Density-matrix bounds for H₂NPH⁺ as N–P–H3 bends, (8e, 8o)

The model geometry is planar Cs, with these bond lengths in Å: P–N 1.61; N–H1 1.02; N–H2 1.02; P–H3 1.42. Angles: H1–N–P 120°, H2–N–P 126°, H3–P–N 95°. Dihedral: H1–N–P–H3 180°. From there the angle N–P–H3 is set to θ = 75°, 90°, 105°, 120°, 135°, 150°, 165° and 180°, the two arms turning rigidly in the molecular plane. At each point H is the Coulomb Hamiltonian of 8 electrons in the 8 natural orbitals of a ¹A′ CASSCF/cc-pVDZ solution, with 8 inner orbitals (7 a′, 1 a″) kept full. This finite model is defined by its integrals in double precision, and its lower bounds say nothing about the continuum.

Orbitals at 90° (Cs labels; main atomic weights):
1 (a′): σ(P–N, N–H, P–H); N 2p 26%, P 3p 24%, N 2s 24%
2 (a′): σ(P–N, N–H, P–H); N 2p 44%, P 3p 22%, H2 1s 20%
3 (a′): σ(P–N, P–H3); P 3p 35%, N 2p 27%, H3 1s 26%
4 (a″): π(P–N); N 2p 72%, P 3p 27%
5 (a″): π*(P–N); P 3p 60%, N 2p 26%, non-valence 14%
6 (a′): σ*(P–N); P 3p 47%, N 2p 19%, non-valence 11%
7 (a′): σ*(P–H3); H3 1s 49%, P 3p 40%
8 (a′): σ*(N–H2); H2 1s 60%, N 2p 23%

E(θ) is H's lowest singlet eigenvalue, in millihartree (mEh) from −396.654 hartree. The correlation energy will mean its depth below the restricted Hartree–Fock solution of H that is reached from Φ, the closed-shell determinant of these orbitals with most weight in that state. How do the lower bounds hold up along this path, and do MP2 or coupled cluster fall below them?

Energy bounds are rounded outwards (lower ones down, upper ones up), and MP2, CCSD and CCSD(T) energies towards E. The bounds' gaps, and the percentages that follow, come from the printed numbers.

⟨H⟩ is linear in the one- and two-electron density matrices (the moments), so its minimum under conditions that every state obeys is a lower bound, here certified in interval arithmetic. The minimizing moments are called the optimum. With annihilators a, occupations n = a†a and their total N, ⟨B†B⟩ ≥ 0 for any linear combination B of monomials aa (D), a†a† (Q) or a†a (G). For aaa (T1) or a†aa (T2), the three-electron terms cancel in ⟨B†B + BB†⟩ ≥ 0. The moments are spin-invariant, and obey the sum rules ⟨X(N − 8)⟩ = ⟨XS_z⟩ = 0 for X = 1 or a†a.

Full CI gives the trial state Ψ (¹A′), which is numerically exact, so the gaps below are the lower bounds' own slack.
θ | natural occupations | weight of Φ | correlation energy | E ≤
75° | 1.98 1.98 1.97 1.94 0.06 0.03 0.02 0.02 | 0.94 | 107 | −84.241
90° | 1.98 1.98 1.97 1.95 0.05 0.02 0.02 0.02 | 0.94 | 104 | −104.832
105° | 1.98 1.98 1.98 1.95 0.05 0.03 0.02 0.02 | 0.94 | 104 | −103.901
120° | 1.98 1.98 1.97 1.95 0.05 0.03 0.02 0.02 | 0.94 | 105 | −87.191
135° | 1.98 1.97 1.97 1.95 0.05 0.04 0.02 0.02 | 0.94 | 108 | −58.012
150° | 1.98 1.97 1.96 1.95 0.05 0.05 0.02 0.02 | 0.93 | 112 | −19.330
165° | 1.98 1.97 1.95 1.94 0.07 0.05 0.02 0.02 | 0.92 | 116 | 23.644
180° | 1.98 1.97 1.95 1.85 0.17 0.05 0.02 0.01 | 0.88 | 116 | 49.742

Lower bounds, with each gap as a share of the correlation energy:
θ | DQ | DQG | DQG+T1 | DQG+T1+T2
75° | −644 (523%) | −91.39 (6.7%) | −86.45 (2.1%) | −84.582 (0.32%)
90° | −685 (558%) | −111.93 (6.8%) | −106.97 (2.1%) | −105.147 (0.30%)
105° | −706 (579%) | −110.98 (6.8%) | −106.09 (2.1%) | −104.213 (0.30%)
120° | −721 (604%) | −94.17 (6.6%) | −89.48 (2.2%) | −87.511 (0.30%)
135° | −740 (631%) | −64.96 (6.4%) | −60.44 (2.2%) | −58.352 (0.31%)
150° | −763 (664%) | −26.50 (6.4%) | −21.94 (2.3%) | −19.701 (0.33%)
165° | −767 (682%) | 15.84 (6.7%) | 20.73 (2.5%) | 23.232 (0.36%)
180° | −645 (599%) | 41.20 (7.4%) | 46.24 (3.0%) | 49.303 (0.38%)
mean seconds | 0.1 | 0.2 | 0.6 | 4.4

Next is the DQG optimum, uncertified. An eigenvalue is the least value of a condition's mean square over B with coefficients of norm 1 (– if above −10⁻⁵).
θ | DQG gap | largest difference from Ψ's occupations | T1 eigenvalue | T2 eigenvalue | gap closed by T1
75° | 7.149 | 0.0075 | −0.0049 | −0.0063 | 69%
90° | 7.098 | 0.0069 | −0.0046 | −0.0060 | 70%
105° | 7.079 | 0.0068 | −0.0045 | −0.0090 | 69%
120° | 6.979 | 0.0067 | −0.0049 | −0.0098 | 67%
135° | 6.948 | 0.0074 | −0.0056 | −0.0096 | 65%
150° | 7.17 | 0.0086 | −0.0058 | −0.0074 | 64%
165° | 7.804 | 0.010 | −0.0065 | −0.0074 | 63%
180° | 8.542 | 0.011 | −0.0072 | −0.010 | 59%

At 90°, Ψ has the leading weights |22220000⟩ 0.941, |22202000⟩ 0.018, |22111100⟩ 0.0060 (digits are occupations of that point's natural orbitals, in order). The DQG optimum violates T2, for example on orbitals 1, 2 [σ(P–N, N–H, P–H)], 5 [π*(P–N)] and 8 [σ*(N–H2)]. Take B₁ = a†₅↓a₈↑a₁↑ and B₂ = a†₅↓a₈↑a₂↑ (braces are anticommutators).
rounded mean of | Ψ | DQG
{B₁†, B₁} = n₁↑(1−n₅↓)n₈↑ + (1−n₁↑)n₅↓(1−n₈↑) = n₅↓ − n₁↑n₅↓ + n₁↑n₈↑ − n₅↓n₈↑ | 0.0058 | 0.0051
{B₂†, B₂} = n₂↑(1−n₅↓)n₈↑ + (1−n₂↑)n₅↓(1−n₈↑) | 0.0042 | 0.0023
{B₁†, B₂} = [(1−n₅↓)n₈↑ − n₅↓(1−n₈↑)]a†₁↑a₂↑ = −(n₅↓ − n₈↑)a†₁↑a₂↑ | −0.0046 | −0.0044
In the last column the cross term's size exceeds the Cauchy–Schwarz limit √(0.0051×0.0023) = 0.0034. For B = B₁ + B₂, ⟨B†B + BB†⟩ = 0.0051 + 0.0023 − 2×0.0044 = −0.0014, against 0.0008 in Ψ. Alone, this 2×2 block gives E ≥ −111.90, closing 0.4% of the gap.

That optimum also violates T1, for example on orbitals 3 [σ(P–N, P–H3)], 6 [σ*(P–N)] and 7 [σ*(P–H3)]. For B = a₇↓a₆↑a₃↑, {B†, B} = n₃↑n₆↑n₇↓ + (1−n₃↑)(1−n₆↑)(1−n₇↓) = 1 − n₃↑ − n₆↑ − n₇↓ + n₃↑n₆↑ + n₃↑n₇↓ + n₆↑n₇↓ has the mean 0.0008 in Ψ, but −0.0005 in that optimum. Alone, this inequality gains next to nothing.

At 180°, where the DQG gap is largest in mEh, Ψ has the leading weights |22220000⟩ 0.878, |22202000⟩ 0.071, |22020200⟩ 0.015. The DQG optimum violates T2, for example on orbitals 2 [σ(P–N)], 3 [π(P–N)], 4 [P 3p], 5 [σ*(P–N, P–H3)] and 6 [π*(P–N)]. Take B₁ = a†₆↓a₄↑a₂↑ and B₂ = a†₃↓a₅↑a₄↑.
rounded mean of | Ψ | DQG
{B₁†, B₁} = n₂↑n₄↑(1−n₆↓) + (1−n₂↑)(1−n₄↑)n₆↓ = n₆↓ + n₂↑n₄↑ − n₂↑n₆↓ − n₄↑n₆↓ | 0.8915 | 0.8949
{B₂†, B₂} = (1−n₃↓)n₄↑n₅↑ + n₃↓(1−n₄↑)(1−n₅↑) | 0.0043 | 0.0007
{B₁†, B₂} = [n₄↑ + (1−n₄↑)]a†₂↑a†₃↓a₆↓a₅↑ = a†₂↑a†₃↓a₆↓a₅↑ | −0.0480 | −0.0595
In the last column the cross term's size exceeds the Cauchy–Schwarz limit √(0.8949×0.0007) = 0.0250. For B = B₁ + 10B₂, ⟨B†B + BB†⟩ = 0.8949 + 100×0.0007 − 20×0.0595 = −0.2251, against 0.3615 in Ψ. Alone, this 2×2 block gives E ≥ 41.30, closing 1.2% of the gap.

That optimum also violates T1, for example on orbitals 2 [σ(P–N)], 3 [π(P–N)], 4 [P 3p], 5 [σ*(P–N, P–H3)] and 6 [π*(P–N)]. Take B₁ = a₄↑a₃↓a₂↑ and B₂ = a₆↓a₅↑a₄↑.
rounded mean of | Ψ | DQG
{B₁†, B₁} = n₂↑n₃↓n₄↑ + (1−n₂↑)(1−n₃↓)(1−n₄↑) = 1 − n₂↑ − n₃↓ − n₄↑ + n₂↑n₃↓ + n₂↑n₄↑ + n₃↓n₄↑ | 0.8915 | 0.8938
{B₂†, B₂} = n₄↑n₅↑n₆↓ + (1−n₄↑)(1−n₅↑)(1−n₆↓) | 0.0042 | 0.0011
{B₁†, B₂} = [n₄↑ + (1−n₄↑)]a†₂↑a†₃↓a₆↓a₅↑ = a†₂↑a†₃↓a₆↓a₅↑ | −0.0480 | −0.0595
In the last column the cross term's size exceeds the Cauchy–Schwarz limit √(0.8938×0.0011) = 0.0314. For B = B₁ + 10B₂, ⟨B†B + BB†⟩ = 0.8938 + 100×0.0011 − 20×0.0595 = −0.1862, against 0.3515 in Ψ. Alone, this 2×2 block gives E ≥ 41.27, closing 0.8% of the gap.

MP2, CCSD (iterated from the CISD amplitudes) and CCSD(T) are floating-point values for the same H, on the restricted Hartree–Fock solution that Φ relaxes to.
θ | HOMO–LUMO gap (hartree) | MP2 | CCSD | CCSD(T)
75° | 0.74 | −66.5 | −83.58 | −83.78
90° | 0.75 | −87.8 | −104.22 | −104.39
105° | 0.76 | −87.0 | −103.28 | −103.46
120° | 0.77 | −69.8 | −86.53 | −86.74
135° | 0.77 | −39.4 | −57.27 | −57.53
150° | 0.73 | 1.2 | −18.45 | −18.82
165° | 0.65 | 46.5 | 24.80 | 24.21
180° | 0.42 | 78.1 | 52.2 | 50.55
All the values shown lie above the upper bounds, and so above E.

One point's lower bound and another's upper bound enclose E(180°) − E(90°), which the trial energies put at 154.574.
conditions | at least | at most | width over that
DQG | 41.20 − (−104.832) = 146.032 | 49.742 − (−111.93) = 161.672 | 10%
DQG+T1 | 46.24 − (−104.832) = 151.072 | 49.742 − (−106.97) = 156.712 | 3.6%
DQG+T1+T2 | 49.303 − (−104.832) = 154.135 | 49.742 − (−105.147) = 154.889 | 0.49%
DQG+T1+T2 proves that 90° is the lowest of these points in this orbital space, whereas DQG+T1 cannot rule out 105°.